A Schur complement for hard-core bosons on a sawtooth ring of four triangles

The bonds ⟨ij⟩ are 1–2, 1–3, 1–7, 1–8, 2–3, 3–4, 3–5, 4–5, 5–6, 5–7, 6–7, 7–8. N bosons, at most one to a site, have H = Σ [V nᵢnⱼ − t(bᵢ†bⱼ + bⱼ†bᵢ)]. Enclose the lowest eigenvalue E₀ for
  (a) N = 6; t = 1 on 1–3, 1–7, 3–5, 5–7 and 3 elsewhere; V = 3 on 1–3, 1–7, 3–5, 5–7 and 2 elsewhere
  (b) N = 6; t = 1; V = 4
  (c) N = 6; t = 2 on 1–3, 1–7, 3–5, 5–7 and 1 elsewhere; V = −2 on 1–3, 1–7, 3–5, 5–7 and −1 elsewhere

Bounds, including intermediate ones, are rounded outwards (lower ones down, upper ones up). Percentages come from the rounded numbers as printed.

(a) No off-diagonal element is positive, so by Perron–Frobenius some ground state is nonnegative and has every symmetry. Up to the site permutations (1 3 5 7)(2 4 6 8) and (1 3)(4 8)(5 7), the amplitudes (with their weights) are ψ₁ on 11111100 (8), ψ₂ on 11111010 (4), ψ₃ on 11110110 (8), ψ₄ on 11110101 (4), ψ₅ on 11101110 (2), ψ₆ on 11011101 (2). The weight w counts the configurations that share an amplitude. H is symmetric for the squared norm Σ wψ², and ⟨H⟩ = Σ wψ(Hψ)/Σ wψ². On the amplitudes, H acts as
  (Hψ)₁ = 15ψ₁ − 3ψ₂ − ψ₃ − 3ψ₄
  (Hψ)₂ = −6ψ₁ + 20ψ₂ − 6ψ₃
  (Hψ)₃ = −ψ₁ − 3ψ₂ + 13ψ₃ − 3ψ₄ − 3ψ₅ − 3ψ₆
  (Hψ)₄ = −6ψ₁ − 6ψ₃ + 11ψ₄ − 2ψ₆
  (Hψ)₅ = −12ψ₃ + 20ψ₅
  (Hψ)₆ = −12ψ₃ − 4ψ₄ + 8ψ₆

Single out ψ₆, which has the lowest diagonal entry. Call its index a, and write Hₐₖ for the coefficient of ψₖ in (Hψ)ₐ. The block Q of the other amplitudes has no positive off-diagonal element. So for any positive vector u, it exceeds the diagonal matrix of the ratios dₖ = (Qu)ₖ/uₖ by a sum of squares. Eliminating those amplitudes then proves H ≥ E, if E is below every dₖ and Σₖ HₐₖHₖₐ/(dₖ − E) ≤ Hₐₐ − E. With u = (3, 3, 6, 7, 4) the ratios are 3, 2, 11/2, 23/7, 2, and E = −0.36 passes:
  36/(11/2 + 0.36) + 8/(23/7 + 0.36) ≤ 8.3378 ≤ 8 + 0.36 = 8.36.

For an upper bound, ψ = (3, 3, 8, 9, 5, 16) has Hψ = (1, −6, 2, 1, 4, −4) and ⟨H⟩ = (24 − 72 + 128 + 36 + 40 − 128)/(72 + 36 + 512 + 324 + 50 + 512) = 14/753 ≤ 0.0186. Second-order perturbation theory, Hₐₐ − Σₖ HₐₖHₖₐ/(Hₖₖ − Hₐₐ), gives 8 − 36/5 − 8/3 ≈ −1.867, provably too low.

Hence −0.36 ≤ E₀ ≤ 0.0186, a gap of 4.7% of the trial energy's depth below the best unsymmetrized configuration (at 8). Numerically (uncertified) E₀ ≈ 0.0098, so the lower bound has 98% of the slack.

(b) Now
  (Hψ)₁ = 27ψ₁ − ψ₂ − ψ₃ − ψ₄
  (Hψ)₂ = −2ψ₁ + 32ψ₂ − 2ψ₃
  (Hψ)₃ = −ψ₁ − ψ₂ + 23ψ₃ − ψ₄ − ψ₅ − ψ₆
  (Hψ)₄ = −2ψ₁ − 2ψ₃ + 20ψ₄ − 2ψ₆
  (Hψ)₅ = −4ψ₃ + 32ψ₅
  (Hψ)₆ = −4ψ₃ − 4ψ₄ + 16ψ₆

Single out ψ₆. With u = (1, …, 1) the ratios are 24, 28, 19, 16, 28, and E = 12.79 passes:
  4/(19 − 12.79) + 8/(16 − 12.79) ≤ 3.1364 ≤ 16 − 12.79 = 3.21.

With u = (1, 1, 2, 4, 1) the ratios are 20, 26, 39/2, 37/2, 24, and E = 13.66 passes:
  4/(39/2 − 13.66) + 8/(37/2 − 13.66) ≤ 2.3379 ≤ 16 − 13.66 = 2.34.

For an upper bound, ψ = (1, 1, 4, 10, 1, 25) has Hψ = (12, 22, 54, 140, 16, 344) and ⟨H⟩ = (96 + 88 + 1728 + 5600 + 32 + 17200)/(8 + 4 + 128 + 400 + 2 + 1250) = 3093/224 ≤ 13.8081. Second-order perturbation theory gives 16 − 4/7 − 2 ≈ 13.429, provably too low.

Hence 13.66 ≤ E₀ ≤ 13.8081, a gap of 6.8% of the trial energy's depth below the best unsymmetrized configuration (at 16). Numerically E₀ ≈ 13.7976, so the lower bound has 93% of the slack.

(c) Now
  (Hψ)₁ = −11ψ₁ − ψ₂ − 2ψ₃ − ψ₄
  (Hψ)₂ = −2ψ₁ − 12ψ₂ − 2ψ₃
  (Hψ)₃ = −2ψ₁ − ψ₂ − 10ψ₃ − ψ₄ − ψ₅ − ψ₆
  (Hψ)₄ = −2ψ₁ − 2ψ₃ − 6ψ₄ − 4ψ₆
  (Hψ)₅ = −4ψ₃ − 12ψ₅
  (Hψ)₆ = −4ψ₃ − 8ψ₄ − 4ψ₆

Single out ψ₂. With u = (5, 6, 5, 7, 6) the ratios are −72/5, −44/3, −76/5, −108/7, −44/3, and E = −15.65 passes:
  2/(−72/5 + 15.65) + 2/(−44/3 + 15.65) ≤ 3.6339 ≤ −12 + 15.65 = 3.65.

With u = (21, 25, 19, 29, 22) the ratios are −100/7, −362/25, −294/19, −448/29, −170/11, and E = −15.53 passes:
  2/(−100/7 + 15.53) + 2/(−362/25 + 15.53) ≤ 3.5122 ≤ −12 + 15.53 = 3.53.

For an upper bound, ψ = (8, 10, 9, 7, 10, 8) has Hψ = (−123, −154, −141, −108, −156, −124) and ⟨H⟩ = (−7872 − 6160 − 10152 − 3024 − 3120 − 1984)/(512 + 400 + 648 + 196 + 200 + 128) = −8078/521 ≤ −15.5047. Ignoring the degeneracy H₂₂ = H₅₅, second-order perturbation theory gives −12 − 2 − 1 = −15, provably too high.

Hence −15.53 ≤ E₀ ≤ −15.5047, a gap of 0.72% of the trial energy's depth below the best unsymmetrized configuration (at −12). Numerically E₀ ≈ −15.5080, so the lower bound has 87% of the slack.